Young-diagram inequalities for the SU(3) checkerboard ladder

For each n ∈ ℤ, the sites aₙ, bₙ, cₙ and dₙ have three states (colours), P swaps two sites, and

H = Σₙ [4 [P(aₙ, cₙ) + P(bₙ, dₙ) + P(cₙ, aₙ₊₁) + P(dₙ, bₙ₊₁) + P(aₙ, bₙ) + P(cₙ, dₙ)] + P(aₙ, dₙ) + P(bₙ, cₙ)].

Bound the ground-state energy per cell, e, in exact rationals.

Bounds and percentage ranges are rounded outwards (lower ends down, upper ends up), but values after ≈ are rounded to the nearest. The gap and percentages come from the printed bounds.

Averaged over n, let x = ⟨P(aₙ, cₙ) + P(bₙ, dₙ)⟩/2, y = ⟨P(cₙ, aₙ₊₁) + P(dₙ, bₙ₊₁)⟩/2, z = ⟨P(aₙ, bₙ) + P(cₙ, dₙ)⟩/2 and u = ⟨P(aₙ, dₙ) + P(bₙ, cₙ)⟩/2, so that e = 8x + 8y + 8z + 2u. A block here is two groups of sites, with one coupling inside each and one between them. The sum P(A) of all swaps in a group equals Σ(column − row) over the boxes of its Young diagram, which has at most three rows and is written by row lengths. The swaps across are P(A; B) = P(A ∪ B) − P(A) − P(B), and α⊗β → γ gives the diagrams of A, B and A ∪ B. A block's lowest level, averaged over its images under the lattice's symmetries, is a linear inequality on the means, and a linear program combines these.

Single bonds give x ≥ −1, y ≥ −1, z ≥ −1 and u ≥ −1, so e ≥ −8 − 8 − 8 − 2 = −26. Such blocks of three gain nothing in x, y, z and u alone.

Blocks of four sites:
- P(a₁, d₁; b₁, c₁) is least for [11]⊗[2] → [211], at −2 + 1 − 1 = −2, tied with [2]⊗[11] → [211] and [2]⊗[2] → [22], so x + z ≥ −1 (the last optimum had −2).
- P(a₁, b₁, c₁, d₁) is least in [211], at −1 − 2 + 1 = −2, so x + z + u ≥ −1 (was −3).
Then e = 6(x + z) + 2(x + z + u) + 8y ≥ −6 − 2 − 8 = −16. An optimal point is x = −1, y = −1, z = 0, u = 0. Such blocks of five or six gain nothing in x, y, z and u alone.

Bring in the uncoupled p = ⟨P(aₙ, aₙ₊₁) + P(bₙ, bₙ₊₁) + P(cₙ, cₙ₊₁) + P(dₙ, dₙ₊₁)⟩/4, which must cancel in the end:
- P(c₁, b₂, d₂, a₃; a₂, c₂) + P(a₂, c₂) is least for [22]⊗[2] → [222], at (−3 − 0 − 1) + 1 = −3, tied with [4]⊗[11] → [411], so x + 2y + 2z + 2u + 2p ≥ −3.
- 2P(a₁, a₂; c₁) − P(a₁, a₂) is least for [11]⊗[1] → [111], at 2(−3 + 1) − (−1) = −3, tied with [2]⊗[1] → [21], so 2x + 2y − p ≥ −3.
- P(c₁, b₂; d₁, a₂) is least for [11]⊗[2] → [211], at −2 + 1 − 1 = −2, tied with [2]⊗[11] → [211] and [2]⊗[2] → [22], so y + z ≥ −1.
Then e = (8/9)(x + 2y + 2z + 2u + 2p) + (16/9)(2x + 2y − p) + (10/3)(x + z) + (2/9)(x + z + u) + (8/3)(y + z) ≥ −8/3 − 16/3 − 10/3 − 2/9 − 8/3 = −128/9 ≈ −14.2222. An optimal point is x = −7/9, y = −7/9, z = −2/9, u = 0, p = −1/9.

Bring in the uncoupled q = ⟨P(cₙ, bₙ₊₁) + P(dₙ, aₙ₊₁)⟩/2 and r = ⟨P(aₙ, bₙ₊₁) + P(bₙ, aₙ₊₁) + P(cₙ, dₙ₊₁) + P(dₙ, cₙ₊₁)⟩/4, which must cancel in the end:
- P(c₁, d₂, a₃; a₂, b₂, c₂) + 2P(a₂, b₂, c₂) is least for [111]⊗[111] → [222], at (−3 + 3 + 3) + 2×(−3) = −3, tied with four others, so 3x + 2y + 3z + 3u + 2p + q + r ≥ −3.
- P(a₁, c₂; c₁, a₂) is least for [11]⊗[2] → [211], at −2 + 1 − 1 = −2, tied with [2]⊗[11] → [211] and [2]⊗[2] → [22], so x + p ≥ −1.
- −2P(b₁, d₁; a₂) + P(b₁, d₁) is least for [11]⊗[1] → [21], at −2(0 + 1) + (−1) = −3, tied with [2]⊗[1] → [3], so x − 2q − 2r ≥ −3.
Then e = (2/3)(3x + 2y + 3z + 3u + 2p + q + r) + (23/15)(2x + 2y − p) + (12/5)(x + z) + (1/5)(x + p) + (1/3)(x − 2q − 2r) + (18/5)(y + z) ≥ −2 − 23/5 − 12/5 − 1/5 − 1 − 18/5 = −69/5 = −13.8. An optimal point is x = −4/5, y = −4/5, z = −1/5, u = 3/10, p = −1/5, q = 3/10, r = 4/5.

All two-group blocks of up to six among seven consecutive sites (ordered a₁, b₁, c₁, d₁, a₂, …), with 11 unknowns, give e ≥ −1024/75 ≈ −13.6533 from 7 inequalities, a separate certificate that is not printed. The uncoupled p, q and r were picked with hindsight, by trying subsets of the means in this program's certificate.

From above, take products of antisymmetrized blocks. A swap is −1 inside one, and between blocks its mean is the chance of equal colours. Periods of 1, 2 and 3 cells were searched.
- Single sites, repeated every cell: give colour 1 to a₁, d₁, colour 2 to b₁ and colour 3 to c₁. Then x = 0, y = 0, z = 0 and u = (0 + 1)/2 = 1/2, so e ≤ 1.
- Pairs, repeated every cell: antisymmetrize a₁b₁ in colours {1, 2} and c₁d₁ in colours {1, 3}. Then x = 1/4, y = 1/4, z = −1 and u = 1/4, so e ≤ −7/2 = −3.5.
- Up to three sites, repeated every three cells: antisymmetrize a₁b₁c₁ in a singlet, d₁a₂b₂ in a singlet, c₂d₂a₃ in a singlet and b₃c₃d₃ in a singlet. Then x = (−2×1 + 4×1/3)/6 = −1/9, y = (4×1/3 − 2×1)/6 = −1/9, z = (−4×1 + 2×1/3)/6 = −5/9 and u = (−2×1 + 4×1/3)/6 = −1/9, so e ≤ −58/9 ≈ −6.4444.

Numerically, weighted clusters of 9 sites certify e ≥ −11.258 (0.6 s for the best cluster tried), and a matrix-product state of bond dimension 32 certifies e ≤ −9.907 (5 s). The gap between the rational bounds −1024/75 (from all two-group blocks) and −58/9 is 7.21, about 39% of the best upper bound's depth below the infinite-temperature energy of 26/3. By the numerical bounds, the rational lower bound's own error is 33 to 52% of that gap.

The matrix-product state has x = −0.5696, y = −0.5570, z = −0.1740, u = 0.2485, p = 0.1568, q = 0.2998 and r = 0.4206 (uncertified). Its excess over −69/5, which includes its own error, is the sum of each inequality's slack times its multiplier:

inequality | slack | multiplier | product
3x + 2y + 3z + 3u + 2p + q + r ≥ −3 | 1.4347 | 2/3 | 0.9565
2x + 2y − p ≥ −3 | 0.5900 | 23/15 | 0.9047
x + z ≥ −1 | 0.2564 | 12/5 | 0.6154
x + p ≥ −1 | 0.5872 | 1/5 | 0.1174
x − 2q − 2r ≥ −3 | 0.9896 | 1/3 | 0.3299
y + z ≥ −1 | 0.2690 | 18/5 | 0.9684

These products, from the rounded means, add up to 3.8923.

With coupling J on the u bonds, e = 8x + 8y + 8z + 2Ju. Leaving out the uncoupled pairs, the inequalities above give:

J | optimal x, y, z, u | e ≥
0 to 4 | −1, −1, 0, 0 | −16
4 to 16 | 0, −1, 0, −1 | −8 − 2J